Order of two Bloch levels at k = (1, 0, 1/2) in a base-centred orthorhombic lattice with space group Cmcm

A particle in the infinite continuum has H = −∇² + V, with

V = −2 C₁ − 2 C₂
C₁ = cos x cos y
C₂ = sin 2y sin z

The coordinates are the phases bᵢ·r of the conventional cell's reciprocal basis, so ∇² = ∂x² + 1.5∂y² + 0.5∂z², with energies in units of ħ²b₁²/2m. Reciprocal vectors G = (h, j, l) have integer entries with h + j even, and |G|² = h² + 1.5j² + 0.5l².

At Bloch vector k = (1, 0, 1/2), sector A is even under (x, y, z) → (−x, y, z), and odd under (x, y, −z + π). Sector B is odd under (−x, y, z) and (x, y, −z + π). Bound their lowest levels, E_A and E_B, and Δ = E_B − E_A.

Bounds are rounded outwards (lower ones down, upper ones up), and each term in a sum's upper bound is rounded up. Percentages, and bounds on Δ for this V, come from the printed numbers.

Term by term V ≥ −(2×1 + 2×1) = −4, and subdividing the cell proves V ≥ v = −3.53.

Sector A has symmetrized waves of kinetic energy 1.125, 1.625, 1.625, …, of which nine are needed.

function | kinetic energy t | mean square
f₁ = cos x cos(z/2) − cos x sin(z/2) | 1.125 | 1/2
f₂ = cos(y + z/2) + sin(y − z/2) | 1.625 | 1
f₃ = sin(y + z/2) − cos(y − z/2) | 1.625 | 1
f₄ = cos 2x cos(y + z/2) + cos 2x sin(y − z/2) | 5.625 | 1/2
f₅ = cos 2x sin(y + z/2) − cos 2x cos(y − z/2) | 5.625 | 1/2
f₆ = cos x cos(2y + z/2) + cos x sin(2y − z/2) | 7.125 | 1/2
f₇ = cos x sin(2y + z/2) − cos x cos(2y − z/2) | 7.125 | 1/2
f₈ = cos x cos(2y + 3z/2) − cos x sin(2y − 3z/2) | 8.125 | 1/2
f₉ = cos x sin(2y + 3z/2) + cos x cos(2y − 3z/2) | 8.125 | 1/2

C₁f₁ = (1/4) f₂ − (1/4) f₃ + (1/4) f₄ − (1/4) f₅
C₂f₁ = −(1/4) f₆ − (1/4) f₇ − (1/4) f₈ + (1/4) f₉
Vf₁ = −0.5 f₂ + 0.5 f₃ − 0.5 f₄ + 0.5 f₅ + 0.5 f₆ + 0.5 f₇ + 0.5 f₈ − 0.5 f₉

So f₁ has energy θ = 1.125, and squared couplings (after normalization) w₂ = 0.5²×2 = 0.5, w₃ = 0.5²×2 = 0.5, w₄ = 0.5² = 0.25, w₅ = 0.5² = 0.25, w₆ = 0.5² = 0.25, w₇ = 0.5² = 0.25, w₈ = 0.5² = 0.25 and w₉ = 0.5² = 0.25. W = V − v is nonnegative with mean 3.53 in f₁, so Cauchy–Schwarz gives W ≥ |Wf₁⟩⟨Wf₁|/⟨f₁, Wf₁⟩ (Aronszajn). This rank-one term lifts the lowest level of −∇² + v from −2.405 to at least E, for any E between that and the next level, −1.905, at which Σ w/(t + v − E) ≤ 3.53²/(E + 2.405) − 3.53. At E = −1.95 the left side is 1/0.045 + 0.5/4.045 + 0.5/5.545 + 0.5/6.545 ≤ 22.223 + 0.124 + 0.091 + 0.077 = 22.515 and the right is at least 23.856, so E_A ≥ −1.95. V averages 0.5 in f₂, so f₁ + u f₂ has energy (1.125 − 2 u + 4.25 u²)/(1 + 2 u²), and u = 0.37 gives E_A ≤ 0.76.

Sector B starts at t = 1.125, 2.125, 4.125, …, of which seven are needed.

function | t | mean square
g₁ = sin x cos(z/2) − sin x sin(z/2) | 1.125 | 1/2
g₂ = sin 2x sin(y + z/2) − sin 2x cos(y − z/2) | 5.625 | 1/2
g₃ = sin 2x cos(y + z/2) + sin 2x sin(y − z/2) | 5.625 | 1/2
g₄ = sin x sin(2y + z/2) − sin x cos(2y − z/2) | 7.125 | 1/2
g₅ = sin x cos(2y + z/2) + sin x sin(2y − z/2) | 7.125 | 1/2
g₆ = sin x sin(2y + 3z/2) + sin x cos(2y − 3z/2) | 8.125 | 1/2
g₇ = sin x cos(2y + 3z/2) − sin x sin(2y − 3z/2) | 8.125 | 1/2

C₁g₁ = −(1/4) g₂ + (1/4) g₃
C₂g₁ = −(1/4) g₄ − (1/4) g₅ + (1/4) g₆ − (1/4) g₇
Vg₁ = 0.5 g₂ − 0.5 g₃ + 0.5 g₄ + 0.5 g₅ − 0.5 g₆ + 0.5 g₇

Here θ = 1.125, and w₂ = 0.5² = 0.25, w₃ = 0.5² = 0.25, w₄ = 0.5² = 0.25, w₅ = 0.5² = 0.25, w₆ = 0.5² = 0.25 and w₇ = 0.5² = 0.25. Now W has mean 3.53, and E = −1.41 lies between −2.405 and −1.405. The sum is 0.5/3.505 + 0.5/5.005 + 0.5/6.005 ≤ 0.143 + 0.100 + 0.084 = 0.327, against 3.53²/0.995 − 3.53 ≥ 8.993, so E_B ≥ −1.41. V averages −0.5 in g₂, so g₁ + u g₂ has energy (1.125 + u + 5.125 u²)/(1 + u²), and u = −0.12 gives E_B ≤ 1.07.

So far −2.17 ≤ Δ ≤ 3.02, which leaves the order open. Now let P project on a sector's n functions of least kinetic energy, listed above or not. Ritz's upper bound ignores the rest. Schur's lower bound keeps the couplings to them, but lowers V to −3.53 among them. Aronszajn's lowers W = V + 3.53 ≥ 0 to WP(PWP)⁻¹PW, and also bounds the second level, which Temple's inequality needs.

sector | n | Ritz (upper) | Schur | Aronszajn | Temple | (upper − best lower)/splitting | time
A | 1 | 1.13 | −2.23 | −1.95 | no bound | 356% | 5 ms
A | 3 | 0.28 | −1.41 | −1.41 | no bound | 195% | 4 ms
A | 7 | 0.22 | −0.22 | −0.14 | −3.15 | 42% | 4 ms
A | 16 | 0.07 | −0.06 | −0.05 | −0.81 | 14% | 6 ms
A | 36 | −0.001 | −0.019 | −0.018 | −0.219 | 2.0% | 9 ms
A | 84 | −0.0140 | −0.0152 | −0.0151 | −0.0404 | 0.13% | 19 ms
A | 187 | −0.0149656 | −0.0149675 | −0.0149674 | −0.0150512 | 0.00021% | 66 ms
B | 1 | 1.13 | −1.41 | −1.41 | no bound | 293% | 3 ms
B | 3 | 1.13 | 0.50 | 0.58 | −2.17 | 64% | 5 ms
B | 7 | 1.02 | 0.67 | 0.72 | −0.43 | 35% | 4 ms
B | 18 | 0.8547 | 0.8502 | 0.8504 | 0.7918 | 0.50% | 6 ms
B | 40 | 0.8529 | 0.8507 | 0.8508 | 0.8170 | 0.24% | 8 ms
B | 88 | 0.8511038 | 0.8510948 | 0.8510950 | 0.8508006 | 0.0010% | 19 ms

Hence 0.8660606 ≤ Δ ≤ 0.8660712, and A is lower. Among all the levels at this k (uncertified), E_A is shared by bands 1 and 2 and E_B is shared by bands 3 and 4.

First-order perturbation theory gives Δ = 0, missing the splitting. Second order gives 1.125 − 1/0.5 − 0.5/4.5 − 0.5/6 − 0.5/7 ≈ −1.14087 for A, which is provably too low, by about 130% of |Δ|. For B it gives 1.125 − 0.5/4.5 − 0.5/6 − 0.5/7 ≈ 0.85913, which is provably too high, by about 0.93% of |Δ|.

By Hellmann–Feynman, ⟨C⟩ is a level's slope in that term's amplitude. Every term has mean 0 in f₁ and g₁. The means in the converged states are uncertified, and the last column is proved.

term | mean in state A | in state B | Δ without the term
C₁ | 0.55 | 0.11 | [0.0483, 0.0484]
C₂ | 0.27 | 0.17 | [0.763, 0.764]